Temple and Schur bounds for Fe₃ as a sulfide-bridged triangle

Site 1 is Fe²⁺ (s = 2); sites 2, 3 are Fe³⁺ (s = 5/2). H = Σ J Sᵢ·Sⱼ over 3 bonds (model values, cm⁻¹):
J = 300 on 1–3
J = 250 on 1–2
J = 150 on 2–3
Bound E(S), the lowest energy of total spin S, and find the ground state's spin.

Bounds are rounded outwards (lower ones down, upper ones up), and the squared elements w and the terms of Schur's sum are rounded up. Errors and differences come from the printed numbers.

With S(…) summing spins, H is H₀ = 150 S₂·S₃ + 250 S₁·S(2,3) plus V = 50 S₁·S₃. If S(2,3) has spin a, H₀ has Kambe's levels ε = −50 a(a+1) + 125 S(S+1) − 2062.5. Also 50 S₁·S₃ ≥ −50×2×(5/2 + 1) = −350.

By Weyl, a sector's nth level is at least its nth ε − 350; ρ is this bound for n = 2. Its first Kambe state has ⟨H⟩ = η ≥ E, where each bond of V adds J × projection factors × the dot product of the groups it joins. V's squared elements w to other states follow from 6j symbols, and only nonzero ones are listed. Temple gives E ≥ η − Σw/(ρ − η) if η < ρ. The Schur complement gives E ≥ L if L < ρ and Σ w/(ε − 350 − L) ≤ η − L.

S = 1, 3 multiplets: a = 3 at ε = −2412.5, 2 at −2112.5, 1 at −1912.5.
  η = −2412.5 + 50×(1/2)×(−8) = −2612.5, and ρ = −2462.5.
  To a = 2 at −2112.5: w = 50²×27/10 = 6750
  Temple: E ≥ −2612.5 − 6750/150 ≥ −2657.5.
  Schur: L = −2648.8 works, as 6750/186.3 ≤ 36.24 ≤ 36.3.

S = 2, 5 multiplets: a = 4 at ε = −2312.5, 3 at −1912.5, 2 at −1612.5, 1 at −1412.5, …
  η = −2312.5 + 50×(1/2)×(−10) = −2562.5, and ρ = −2262.5.
  To a = 3 at −1912.5: w = 50²×20/7 < 7143
  Temple: E ≥ −2562.5 − 7143/300 ≥ −2586.4.
  Schur: L = −2584.7 works, as 7143/322.2 ≤ 22.17 ≤ 22.2.

S = 0, 1 multiplet: a = 2 at ε = −2362.5.
  η = −2362.5 + 50×(1/2)×(−6) = −2512.5, which is E.

Diagonalization certifies −2630.54 ≤ E(1) ≤ −2630.53. Errors from that upper end, relative to η − E ≈ −2612.5 + 2630.53 = 18.03, with Schur and Ritz keeping the lowest Kambe states exactly:
  Weyl: ≥ −2762.5 (732%)
  Temple: ≥ −2657.5 (150%)
  1 state: ≥ −2648.8 (101%), ≤ −2612.5 (100%)
  2 states: ≥ −2631.20 (3.7%), ≤ −2629.71 (4.5%)
Second-order perturbation theory, −2612.5 − 6750/300 ≈ −2635.0, is too low by 25% of η − E.

For other spins Weyl gives E(3) ≥ −2412.5 from a = 5, E(4) ≥ −1412.5 from a = 5, E(5) ≥ −162.5 from a = 5, and no less for the rest. So S = 1 is lowest, by between −2584.7 + 2630.53 = 45.83 and −2562.5 + 2630.54 = 68.04 cm⁻¹.